A particle in a polyiamond of 28 triangles

·· ·· ·· ▲A ▼B ▲C ▼D ▲E ·· ··
·· ▼F ▲G ▼H ▲I ▼J ▲K ▼L ▲M ▼N
▼O ▲P ▼Q ▲R ▼S ▲T ▼U ▲V ▼W ··
·· ▼X ▲Y ▼Z ▲a ▼b ·· ·· ·· ··

These equilateral triangles of side 1 are joined along their common edges. Bound the lowest eigenvalue λ₁ of the continuum −∇² with hard walls. Which corners limit the accuracy?

Bounds are rounded outwards (lower ones down, upper ones up), and the tabulated levels μ are rounded down. Gaps come from the printed bounds.

The area is 7√3, so Faber–Krahn gives λ₁ ≥ 1.498. Along the three lattice directions, chord lengths ℓ are at most (5, 4, 3) in G, H, I, J, K, L, Q, R, S, T and U; (4, 3, 3) in A, B, C, D, E, Z, a and b; (5, 4, 2) in P. Each chord costs at least π²/ℓ², |∇ψ|² is 2/3 of the three squared derivatives' sum, and no triangle, listed or not, has a smaller Σ1/ℓ² than the first, so λ₁ ≥ (2π²/3)(1/25 + 1/16 + 1/9) ≥ 1.405.

Crouzeix–Raviart functions are linear on each triangle and match only at edge midpoints. Their lowest level μ obeys μu = 16u − 4s, where s sums u over the other edges of an edge's two triangles. By Collatz–Wielandt, the largest s/u for any positive u on the 34 inner edges bounds μ from below:

edge | u | s | s/u ≤
AB | 24 | 49 + 35 = 84 | 3.500
AH | 49 | 24 + 65 + 85 = 174 | 3.552
BC | 35 | 24 + 34 + 68 = 126 | 3.600
CD | 34 | 35 + 68 + 19 = 122 | 3.589
CJ | 68 | 35 + 34 + 93 + 83 = 245 | 3.603
DE | 19 | 34 + 34 = 68 | 3.579
EL | 34 | 19 + 64 + 38 = 121 | 3.559
FG | 36 | 65 + 64 = 129 | 3.584
GH | 65 | 49 + 36 + 64 + 85 = 234 | 3.600
GQ | 64 | 36 + 65 + 52 + 76 = 229 | 3.579
HI | 85 | 49 + 65 + 93 + 99 = 306 | 3.600
IJ | 93 | 68 + 85 + 99 + 83 = 335 | 3.603
IS | 99 | 85 + 93 + 91 + 87 = 356 | 3.596
JK | 83 | 68 + 93 + 64 + 74 = 299 | 3.603
KL | 64 | 34 + 83 + 74 + 38 = 229 | 3.579
KU | 74 | 83 + 64 + 72 + 46 = 265 | 3.582
LM | 38 | 34 + 64 + 17 + 21 = 136 | 3.579
MN | 17 | 38 + 21 = 59 | 3.471
MW | 21 | 38 + 17 + 19 = 74 | 3.524
OP | 22 | 52 + 25 = 77 | 3.500
PQ | 52 | 64 + 22 + 25 + 76 = 187 | 3.597
PX | 25 | 22 + 52 + 16 = 90 | 3.600
QR | 76 | 64 + 52 + 91 + 65 = 272 | 3.579
RS | 91 | 99 + 76 + 65 + 87 = 327 | 3.594
RZ | 65 | 76 + 91 + 32 + 34 = 233 | 3.585
ST | 87 | 99 + 91 + 72 + 51 = 313 | 3.598
TU | 72 | 74 + 87 + 51 + 46 = 258 | 3.584
Tb | 51 | 87 + 72 + 24 = 183 | 3.589
UV | 46 | 74 + 72 + 19 = 165 | 3.587
VW | 19 | 21 + 46 = 67 | 3.527
XY | 16 | 25 + 32 = 57 | 3.563
YZ | 32 | 65 + 16 + 34 = 115 | 3.594
Za | 34 | 65 + 32 + 24 = 121 | 3.559
ab | 24 | 51 + 34 = 85 | 3.542

So μ ≥ 16 − 4×245/68 = 27/17, from CJ. Liu's bound 1/λ₁ ≤ 1/μ + (0.1893h)² allows for what such functions miss on triangles of side h. With h = 1 it gives λ₁ ≥ 1.502. From above, take a continuous piecewise linear ψ with these values on the lattice with h = 1/2, where dots lie on the wall:

                 ·   ·   ·   ·   ·
               ·   6   8   7   5   ·
     ·   ·   ·   9  14  15  12   7   ·   ·   ·
       ·   4  10  17  19  17  13   7   2   ·
 ·   ·   ·  10  17  20  19  15   9   4   ·
   ·   2   7  14  17  17  13   8   4   ·
     ·   4   9  12  13   9   ·   ·   ·
       ·   4   6   7   5   ·
         ·   ·   ·   ·   ·

With Σψ² = 5311 and Σψψ′ = 14089 over neighbouring pairs, λ₁ ≤ 32(15933 − 14089)/(15933 + 14089) ≤ 1.966. On finer meshes, the same two methods give:

h | edges | μ | lower | upper | gap/upper | time
1/2 | 152 | 1.769 | 1.741 | 1.956 | 11% | 20 ms
1/4 | 640 | 1.816 | 1.808 | 1.879 | 3.8% | 30 ms
1/8 | 2624 | 1.833 | 1.831 | 1.855 | 1.3% | 80 ms
1/16 | 10624 | 1.8391 | 1.8386 | 1.8472 | 0.47% | 0.9 s (also bounding λ₂ to λ₅)

The finest mesh also proves λ₂ ≥ ρ = 3.61. For a normalized trial state u of energy Λ < ρ and a field σ with div σ = −Λu, let η² = ∫|σ − ∇u|². Lehmann–Goerisch gives 1/λ₁ ≤ 1/Λ + ρη²/(Λ²(ρ − Λ)).

degree | triangles | η² | lower | upper Λ | gap/upper | time
2 | 112 | 0.0144 | 1.824 | 1.854 | 1.6% | 20 ms
4 | 112 | 0.00316 | 1.8384 | 1.8449 | 0.35% | 30 ms
2 | 200, graded | 0.00232 | 1.8402 | 1.8450 | 0.26% | 30 ms
4 | 288, graded | 1.6×10⁻⁵ | 1.842863 | 1.842896 | 0.0018% | 60 ms

At a corner of angle θ, ψ grows as r to the power 180°/θ. With degree 4 and no grading, the small triangles that touch singular corners hold these shares of η²:

corner shared by | angle | exponent | share
FGOPQ | 300° | 3/5 | 60.2%
TUVb | 240° | 3/4 | 20.4%
AFGH | 240° | 3/4 | 13.3%
ELMN | 240° | 3/4 | 5.5%
AB | 120° | 3/2 | 0.1%
the other four together | – | – | 0.2%

The rest of the mesh holds 0.3%.